CH⁶⁺ at a bond length of 0.2: from a local energy fitted at a few configurations to a proof

An electron moves around two fixed nuclei on the z axis: A, of charge 6, at z = −0.1, and B, of charge 1, at z = 0.1. Its distances are a from A and b from B. E is the ground-state energy. In atomic units, without the constant Coulomb energy between A and B,
  H = −∇²/2 + V, with V = −6/a − 1/b.
A large variational calculation gives E ≈ −22.1655 (computed), and the continuum starts at 0. The task is to prove a lower bound without a basis set.

Use the prolate spheroidal coordinates λ = 5(a + b) and μ = 5(a − b), and let p = λ² − μ², so that λ ≥ 1, −1 ≤ μ ≤ 1 and V = 50μ/p − 70λ/p. The lowest state is unique and has no nodes, so it is a function of λ and μ. With Δ = ∇²,
  |∇λ|² = 100(λ² − 1)/p, |∇μ|² = 100(1 − μ²)/p, ∇λ·∇μ = 0, Δλ = 200λ/p, Δμ = −200μ/p.

The local energy of φ = exp(−S) is
  W = Hφ/φ = V + ΔS/2 − |∇S|²/2.
For any state ψ of this form, integration by parts gives ⟨ψ|H − W|ψ⟩ = ∫|∇ψ − ψ∇φ/φ|²/2 ≥ 0, so E ≥ inf W (Barta's inequality). Here S must be finite inside the region. It may have cusps, but no kink across a surface, which would add a delta function to W. It is easy to choose the coefficients that maximize the lowest W on a sample of configurations, but that proves nothing, since the optimum tends to push W down wherever it is not sampled. So minimize W numerically to find a counterexample, a simple configuration where W is lower, add it to the sample, and optimize again. The coefficients are rounded one at a time, optimizing the rest again. Rounding can lower W a little. The final bound is a round number just below inf W, and its gap to E comes from the printed numbers. Where W can diverge, the constraint is that its leading coefficient is not negative. Limits are for ε → 0⁺.

Take S = αλ + βμ + γμ² + δλ/(3 + λ) + ημ³, for which
  W = 100γ(1 − μ²)/p + 10(10α − 7)λ/p + 50(1 − 2β)μ/p + 300ημ(1 − μ²)/p − 200γμ²/p − 300ημ³/p + 100δλ/(p(3 + λ)) − 100δ(λ² − 1)/(p(3 + λ)²) − 100δλ²/(p(3 + λ)²) + 100δλ(λ² − 1)/(p(3 + λ)³) − 50(α + δ/(3 + λ) − δλ/(3 + λ)²)²(λ² − 1)/p − 50(1 − μ²)(β + 2γμ + 3ημ²)²/p.
The last three terms of S were picked by scanning about 30 simple ones, with constants sized from the variational wave function. That scan already optimized S over all configurations, and proved E ≥ −22.195 with
  S = 0.6632λ + 0.5138μ − 0.02984μ² − 0.117λ/(3 + λ) − 0.0046μ³.
Here the coefficients are found again from a sample, and the known optimum's gap to E sets how finely to round, and when to stop.

Begin with a sample of typical configurations, drawn at random from the variational wave function and moved to the nearest points of a coarse grid:
  λ = 5, μ = −1 (on the axis, 0.40 from A): W = −50α² − 75αδ/16 − 225δ²/2048 + 125α/6 + 25β/6 − 25γ/3 + 25δ/64 + 25η/2 − 50/3
  λ = 2, μ = 0 (in the midplane): W = −37.5α² − 9αδ − 12.5β² − 0.54δ² + 50α + 25γ + 4.2δ − 35
  λ = 1.4, μ = −1 (on the axis, 0.040 from A): W ≈ −154.167 + 145.833α + 104.167β − 208.333γ + 19.0764δ + 312.5η − (7.07107α + 1.09572δ)²
  λ = 2, μ = −1 (on the axis, 0.10 from A): W = −50α² − 12αδ − 0.72δ² + 200α/3 + 100β/3 − 200γ/3 + 5.6δ + 100η − 190/3
  λ = 1.4, μ = 0 (in the midplane): W ≈ −50 + 71.429α + 51.02γ + 9.3435δ − (4.9487α + 0.76685δ)² − (5.0508β)²
  λ = 3, μ = 0 (in the midplane): W ≈ −23.33 + 33.33α + 11.11γ + 1.543δ − (6.667α + 0.5556δ)² − (2.357β)²
  λ = 1.4, μ = −0.5 (0.090 from A): W ≈ −71.93 + 81.87α + 29.24β + 14.62γ + 10.71δ − 43.86η − (5.298α + 0.821δ)² − (4.683β − 4.683γ + 3.512η)²
  λ = 3, μ = −0.5 (0.25 from A): W ≈ −26.857 + 34.286α + 5.7143β + 2.8571γ + 1.5873δ − 8.5714η − (6.7612α + 0.56344δ)² − (2.0702β − 2.0702γ + 1.5526η)²
  λ = 3, μ = −1 (on the axis, 0.20 from A): W ≈ −32.5 + 37.5α + 12.5β − 25γ + 1.736δ + 37.5η − (7.071α + 0.5893δ)²
  λ = 3, μ = 0.5 (0.25 from B): W ≈ −21.143 + 34.286α − 5.7143β + 2.8571γ + 1.5873δ + 8.5714η − (6.7612α + 0.56344δ)² − (2.0702β + 2.0702γ + 1.5526η)²
The last four were added one at a time, because the fits to smaller samples gave huge coefficients, overshot the computed E by too much or lost too much in rounding.

Round 1. The best coefficients for the sample are about η = 0.023, δ = −0.63, γ = 0.04063, β = 0.5957 and α = 0.69316, and the lowest W in it is then −22.062. That is above the computed E, so W must be lower somewhere else.
A counterexample is λ = 1 + ε, μ = 1 (at B), where
  εW → 50α − 50β − 100γ + 75δ/8 − 150η − 10.
With these coefficients that is −19, so W → −∞. Add it to the sample.

Round 2. The best coefficients for the sample are about η = −0.00457, δ = −0.117, γ = −0.02973, β = 0.5142 and α = 0.66299, and the lowest W in it is then −22.183.
A counterexample is λ = 1.1, μ = 1 (on the axis, 0.010 from B), where
  W ≈ −128.5714 + 523.8095α − 476.1905β − 952.381γ + 89.12896δ − 1428.571η − (7.071068α + 1.26194δ)².
With these coefficients that is −22.349. Add it to the sample.

Round 3. The best coefficients for the sample are about η = −0.0046, δ = −0.117, γ = −0.0298, β = 0.5141 and α = 0.66301, and the lowest W in it is then −22.184.
A counterexample is λ = 1.3, μ = 1 (on the axis, 0.030 from B), where
  W ≈ −59.4203 + 188.406α − 144.928β − 289.855γ + 26.7956δ − 434.783η − (7.07107α + 1.14728δ)².
With these coefficients that is −22.249. Add it to the sample.

Round 4. The best coefficients for the sample are about η = −0.00464, δ = −0.117, γ = −0.0299, β = 0.51398 and α = 0.66302, and the lowest W in it is then −22.184.
A counterexample is λ = 1.5, μ = −0.2 (0.13 from A), where
  W ≈ −52.036 + 67.873α + 9.0498β + 39.819γ + 8.1932δ − 24.977η − (5.3179α + 0.78784δ)² − (4.6604β − 1.8642γ + 0.55925η)².
With these coefficients that is −22.202. Add it to the sample.

Round 5. The best coefficients for the sample are about η = −0.0044, δ = −0.115, γ = −0.02981, β = 0.51337 and α = 0.66304, and the lowest W in it is then −22.191.
A counterexample is λ = 1.5, μ = 1 (on the axis, 0.050 from B), where
  W ≈ −44 + 120α − 80β − 160γ + 14.486δ − 240η − (7.0711α + 1.0476δ)².
With these coefficients that is −22.211. Add it to the sample.

Round 6. The best coefficients for the sample are about η = −0.0044, δ = −0.115, γ = −0.0299, β = 0.5132 and α = 0.66306, and the lowest W in it is then −22.192.
A counterexample is λ = 1.7, μ = −0.4 (0.13 from A), where
  W ≈ −50.9158 + 62.2711α + 14.652β + 19.0476γ + 6.45647δ − 29.8901η − (5.88348α + 0.799025δ)² − (3.92232β − 3.13786γ + 1.88271η)².
With these coefficients that is −22.201. Add it to the sample.

Round 7. The best coefficients for the sample are about η = −0.0046, δ = −0.116, γ = −0.02984, β = 0.5138 and α = 0.66313, and the lowest W in it is then −22.193.
No configuration is much lower now. With S = 0.66313λ + 0.5138μ − 0.02984μ² − 0.116λ/(3 + λ) − 0.0046μ³, the inequality W ≥ −22.196, with its denominators cleared, was verified rigorously for all configurations by Bernstein subdivision. That proves E ≥ −22.196, which leaves a gap of 0.031 to the computed E. This bound is worse than the −22.195 that the scan had already proved. Without rounding, the lowest W in the sample could reach −22.192 (computed). So no coefficients can give more than about that, and the rest of the gap needs more terms.